Positive operators on three qubits: is AB + BA ≥ 0?

X, Y, Z are Pauli matrices, and a string is a product of them. Show that A and B are nonnegative, and decide whether AB + BA ≥ 0, as it would be for numbers.
  (a) A = 5 + Z₁Z₂ − Z₂X₃ − 3Z₂Z₃; B = 7 − X₂ − X₃ − 4Z₁X₃
  (b) A = 7 + 4Z₁Z₂ + 2Z₂X₃ − Z₂Z₃; B = 7 + 3X₂ − X₃ + 3Z₁X₃
  (c) A = 6 + Z₁Z₂ + Z₂X₃ + 4Z₂Z₃; B = 10 + 4X₂ + 4X₃ − 2Z₁X₃
  (d) A = 4 − Z₁Z₂ − Z₂X₃ + Z₂Z₃; B = 7 − X₂ − 3X₃ + 3Z₁X₃

Bounds are rounded outwards (lower ones down, upper ones up).

(a) A sum Σ aP of mutually anticommuting strings squares to Σ a², so it is at least −√(Σ a²). Splitting the terms into such groups,
  −Z₂X₃ − 3Z₂Z₃ ≥ −√(1 + 9) = −√10
  Z₁Z₂ ≥ −1
and A ≥ 4 − √10 ≥ 0.83. Likewise
  −X₂ − X₃ − 4Z₁X₃ ≥ −6 (term by term)
and B ≥ 1. If A and B commuted, that would settle it. But AB − BA = −2iZ₁Y₂ + 2iY₂X₃ + 6iY₂Z₃ + 6iZ₂Y₃ + 24iZ₁Z₂Y₃.

Anticommuting pairs drop out of the symmetric product: AB + BA = 70 − 2Z₁Z₂X₃ − 22Z₂X₃ + 22Z₁Z₂ + 2Z₂ − 42Z₂Z₃ − 10X₂ − 10X₃ − 40Z₁X₃. The question is whether M = AB + BA = 70 + 2H is nonnegative, where H = −Z₁Z₂X₃ − 11Z₂X₃ + 11Z₁Z₂ + Z₂ − 21Z₂Z₃ − 5X₂ − 5X₃ − 20Z₁X₃.

Take the state (unnormalized, with Z = 1 on ↑):
  3|↑↑↑⟩ + 2|↑↑↓⟩ + 2|↑↓↑⟩ + 7|↑↓↓⟩ on sites 1, 2 and 3, with ⟨X₂⟩ = ⟨X₃⟩ = ⟨Z₁X₃⟩ = 20/33, ⟨Z₂⟩ = ⟨Z₁Z₂⟩ = −20/33, ⟨Z₂X₃⟩ = ⟨Z₁Z₂X₃⟩ = −8/33, ⟨Z₂Z₃⟩ = 25/33
This gives ⟨H⟩ = 8/33 − 11·(−8/33) + 11·(−20/33) − 20/33 − 21·(25/33) − 5·(20/33) − 5·(20/33) − 20·(20/33) = −423/11 ≤ −38.4545. Then ⟨M⟩ = 70 + 2·(−423/11) = −76/11 ≤ −6.9090, so the inequality is false. M's least eigenvalue (uncertified) is about −7.000.

(b) Grouping the terms,
  2Z₂X₃ − Z₂Z₃ ≥ −√(4 + 1) = −√5
  4Z₁Z₂ ≥ −4
and A ≥ 3 − √5 ≥ 0.76. Likewise
  3X₂ − X₃ + 3Z₁X₃ ≥ −7 (term by term)
and B ≥ 0. But AB − BA = 24iZ₁Y₂ + 12iY₂X₃ − 6iY₂Z₃ + 2iZ₂Y₃ − 6iZ₁Z₂Y₃.

Now AB + BA = 98 − 8Z₁Z₂X₃ + 52Z₂X₃ + 68Z₁Z₂ − 4Z₂ − 14Z₂Z₃ + 42X₂ − 14X₃ + 42Z₁X₃. The question is whether M = AB + BA = 98 + 2H is nonnegative, where H = −4Z₁Z₂X₃ + 26Z₂X₃ + 34Z₁Z₂ − 2Z₂ − 7Z₂Z₃ + 21X₂ − 7X₃ + 21Z₁X₃.

Take the state:
  2|↓↑↑⟩ + |↓↑↓⟩ − |↓↓↑⟩ − |↓↓↓⟩ on sites 1, 2 and 3, with ⟨X₂⟩ = ⟨Z₁X₃⟩ = −6/7, ⟨Z₂⟩ = ⟨Z₂Z₃⟩ = 3/7, ⟨X₃⟩ = 6/7, ⟨Z₁Z₂⟩ = −3/7, ⟨Z₂X₃⟩ = 2/7, ⟨Z₁Z₂X₃⟩ = −2/7
This gives ⟨H⟩ = −4·(−2/7) + 26·(2/7) + 34·(−3/7) − 2·(3/7) − 7·(3/7) + 21·(−6/7) − 7·(6/7) + 21·(−6/7) = −363/7 ≤ −51.8571. Then ⟨M⟩ = 98 + 2·(−363/7) = −40/7 ≤ −5.7142, so the inequality is false. M's least eigenvalue is about −6.532.

(c) Grouping the terms,
  Z₂X₃ + 4Z₂Z₃ ≥ −√(1 + 16) = −√17
  Z₁Z₂ ≥ −1
and A ≥ 5 − √17 ≥ 0.87. Likewise
  4X₂ + 4X₃ − 2Z₁X₃ ≥ −10 (term by term)
and B ≥ 0. But AB − BA = 8iZ₁Y₂ + 8iY₂X₃ + 32iY₂Z₃ + 32iZ₂Y₃ − 16iZ₁Z₂Y₃.

Now AB + BA = 120 + 8Z₁Z₂X₃ + 16Z₂X₃ + 16Z₁Z₂ + 8Z₂ + 80Z₂Z₃ + 48X₂ + 48X₃ − 24Z₁X₃. The question is whether M = AB + BA = 120 + 8H is nonnegative, where H = Z₁Z₂X₃ + 2Z₂X₃ + 2Z₁Z₂ + Z₂ + 10Z₂Z₃ + 6X₂ + 6X₃ − 3Z₁X₃.

Take the state:
  3|↓↑↑⟩ − 6|↓↑↓⟩ − 4|↓↓↑⟩ + 2|↓↓↓⟩ on sites 1, 2 and 3, with ⟨X₂⟩ = −48/65, ⟨Z₂⟩ = 5/13, ⟨X₃⟩ = −4/5, ⟨Z₁Z₂⟩ = −5/13, ⟨Z₁X₃⟩ = 4/5, ⟨Z₂X₃⟩ = −4/13, ⟨Z₂Z₃⟩ = −3/5, ⟨Z₁Z₂X₃⟩ = 4/13
This gives ⟨H⟩ = 4/13 + 2·(−4/13) + 2·(−5/13) + 5/13 + 10·(−3/5) + 6·(−48/65) + 6·(−4/5) − 3·(4/5) = −1191/65 ≤ −18.3230. Then ⟨M⟩ = 120 + 8·(−1191/65) = −1728/65 ≤ −26.5846, so the inequality is false. M's least eigenvalue is about −26.966.

(d) Grouping the terms,
  −Z₂X₃ + Z₂Z₃ ≥ −√(1 + 1) = −√2
  −Z₁Z₂ ≥ −1
and A ≥ 3 − √2 ≥ 1.58. Likewise
  −X₂ − 3X₃ + 3Z₁X₃ ≥ −7 (term by term)
and B ≥ 0. But AB − BA = 2iZ₁Y₂ + 2iY₂X₃ − 2iY₂Z₃ − 6iZ₂Y₃ + 6iZ₁Z₂Y₃.

Now AB + BA = 56 + 6Z₁Z₂X₃ − 20Z₂X₃ − 20Z₁Z₂ + 6Z₂ + 14Z₂Z₃ − 8X₂ − 24X₃ + 24Z₁X₃. The question is whether M = AB + BA = 56 + 2H is nonnegative, where H = 3Z₁Z₂X₃ − 10Z₂X₃ − 10Z₁Z₂ + 3Z₂ + 7Z₂Z₃ − 4X₂ − 12X₃ + 12Z₁X₃.

Take the state:
  4|↓↑↑⟩ + 5|↓↑↓⟩ + 7|↓↓↑⟩ + 4|↓↓↓⟩ on sites 1, 2 and 3, with ⟨X₂⟩ = ⟨X₃⟩ = 48/53, ⟨Z₂⟩ = −12/53, ⟨Z₁Z₂⟩ = 12/53, ⟨Z₁X₃⟩ = −48/53, ⟨Z₂X₃⟩ = −8/53, ⟨Z₂Z₃⟩ = −21/53, ⟨Z₁Z₂X₃⟩ = 8/53
This gives ⟨H⟩ = 3·(8/53) − 10·(−8/53) − 10·(12/53) + 3·(−12/53) + 7·(−21/53) − 4·(48/53) − 12·(48/53) + 12·(−48/53) = −1543/53 ≤ −29.1132. Then ⟨M⟩ = 56 + 2·(−1543/53) = −118/53 ≤ −2.2264, so the inequality is false. M's least eigenvalue is about −2.347.